The fourth gap of the optical superlattice 2 cos 4x + 5 cos 6x

An atom on the infinite line has H = −d²/dx² + V with V = 2 cos 4x + 5 cos 6x, of period π, in recoil units. Bound the gap between bands 4 and 5.

Bounds are rounded outwards (lower ones down, upper ones up). Percentages, and bounds on the gap for this V, come from the printed numbers.

V is even, so by Floquet theory gap n lies between the levels aₙ and bₙ that grow out of cos nx and sin nx. Here they are a₄ and b₄, of period π. Subdividing the period proves V ≥ v = −6.13, against −7 from the amplitudes alone.

a₄ is the third level among 1, cos 2x, cos 4x, …, where
V × 1 = 2 cos 4x + 5 cos 6x
V cos 2x = cos 2x + 2.5 cos 4x + cos 6x + 2.5 cos 8x
V cos 4x = 1 + 2.5 cos 2x + cos 8x + 2.5 cos 10x
V cos 6x = 2.5 + cos 2x + cos 10x + 2.5 cos 12x
V cos 8x = 2.5 cos 2x + cos 4x + cos 12x + 2.5 cos 14x
Twice the mean of f(H − E)g, for f and g up to cos 8x, is the matrix

  [−2E, 0, 2, 5, 0]
  [0, 5 − E, 2.5, 1, 2.5]
  [2, 2.5, 16 − E, 0, 1]
  [5, 1, 0, 36 − E, 0]
  [0, 2.5, 1, 0, 64 − E]

At E = 16.598 its pivots in Gaussian elimination (exact in sign) are −33.2, −11.6, 0.0614, 15.9 and −0.855. As three are negative, min–max gives a₄ < 16.598. On the omitted waves H − E ≥ q² + v − E, where q ≥ 10 is the wave number. So the Schur complement is at least the matrix minus Σ uuᵀ/(q² + v − E), with u each wave's column of couplings. For the lower bound take E = 16.521:

omitted | u | denominator
cos 10x | (0, 0, 2.5, 1, 0) | 100 − 6.13 − 16.521 = 77.349
cos 12x | (0, 0, 0, 2.5, 1) | 144 − 6.13 − 16.521 = 121.349
cos 14x | (0, 0, 0, 0, 2.5) | 196 − 6.13 − 16.521 = 173.349

The entries that change are
(3, 3): −0.521 − 6.25/77.349 ≈ −0.601803
(3, 4): 0 − 2.5/77.349 ≈ −0.032321
(4, 4): 19.479 − 1/77.349 − 6.25/121.349 ≈ 19.414567
(4, 5): 0 − 2.5/121.349 ≈ −0.020602
(5, 5): 47.479 − 1/121.349 − 6.25/173.349 ≈ 47.434705

The pivots become −33.0, −11.5, 0.0617, 16.4 and 0.700. As only two are negative, a₄ ≥ 16.521.

b₄ is the second level among sin 2x, sin 4x, sin 6x, …, where
V sin 2x = −sin 2x − 2.5 sin 4x + sin 6x + 2.5 sin 8x
V sin 4x = −2.5 sin 2x + sin 8x + 2.5 sin 10x
V sin 6x = sin 2x + sin 10x + 2.5 sin 12x
V sin 8x = 2.5 sin 2x + sin 4x + sin 12x + 2.5 sin 14x
V sin 10x = 2.5 sin 4x + sin 6x + sin 14x + 2.5 sin 16x
Up to sin 10x the matrix is

  [3 − E, −2.5, 1, 2.5, 0]
  [−2.5, 16 − E, 0, 1, 2.5]
  [1, 0, 36 − E, 0, 1]
  [2.5, 1, 0, 64 − E, 0]
  [0, 2.5, 1, 0, 100 − E]

At E = 16.384 its pivots are −13.4, 0.0830, 19.3, 44.6 and −0.124. As two are negative, b₄ < 16.384. For the lower bound take E = 16.383:

omitted | u | denominator
sin 12x | (0, 0, 2.5, 1, 0) | 144 − 6.13 − 16.383 = 121.487
sin 14x | (0, 0, 0, 2.5, 1) | 196 − 6.13 − 16.383 = 173.487
sin 16x | (0, 0, 0, 0, 2.5) | 256 − 6.13 − 16.383 = 233.487

The entries that change are
(3, 3): 19.617 − 6.25/121.487 ≈ 19.5656
(3, 4): 0 − 2.5/121.487 ≈ −0.0206
(4, 4): 47.617 − 1/121.487 − 6.25/173.487 ≈ 47.5727
(4, 5): 0 − 2.5/173.487 ≈ −0.0144
(5, 5): 83.617 − 1/173.487 − 6.25/233.487 ≈ 83.5845

The pivots become −13.4, 0.0840, 19.2, 44.6 and 0.963. As only one is negative, b₄ ≥ 16.383.

So 0.137 ≤ a₄ − b₄ ≤ 0.215. With other numbers of waves in each sector:

waves | b₄ | a₄ | uncertainty/gap | time
3 | [16.377, 16.463] | [16.50, 16.66] | 172% | 3 ms
4 | [16.378, 16.457] | [16.51, 16.65] | 153% | 2 ms
5 | [16.383848, 16.383893] | [16.521, 16.598] | 54% | 2 ms
6 | [16.383848, 16.383891] | [16.52717, 16.52733] | 0.14% | 3 ms
7 | [16.383848, 16.383873] | [16.527176, 16.527265] | 0.080% | 5 ms
8 | [16.38384929, 16.38384931] | [16.527178, 16.527201] | 0.016% | 4 ms
9 | [16.38384929, 16.38384931] | [16.52717920, 16.52717924] | 4.2×10⁻⁵% | 2 ms

The gap therefore lies in [0.14332989, 0.14332995].

Perturbatively, a₄ − b₄ is about twice the amplitude for scattering from wave number −4 to 4. Keeping only forward steps:
−4 → 0 → 4: 1×1/16 ≈ 0.0625
Twice that is about 0.125, which is 0.872 times the true value.

Changing one amplitude:

amplitude of cos 6x | a₄ − b₄
−5 | [0.143, 0.144]
0 | [0.124, 0.125]
2.5 | [0.129, 0.130]
5 | [0.143, 0.144]
10 | [0.164, 0.165]
15 | [0.149, 0.150]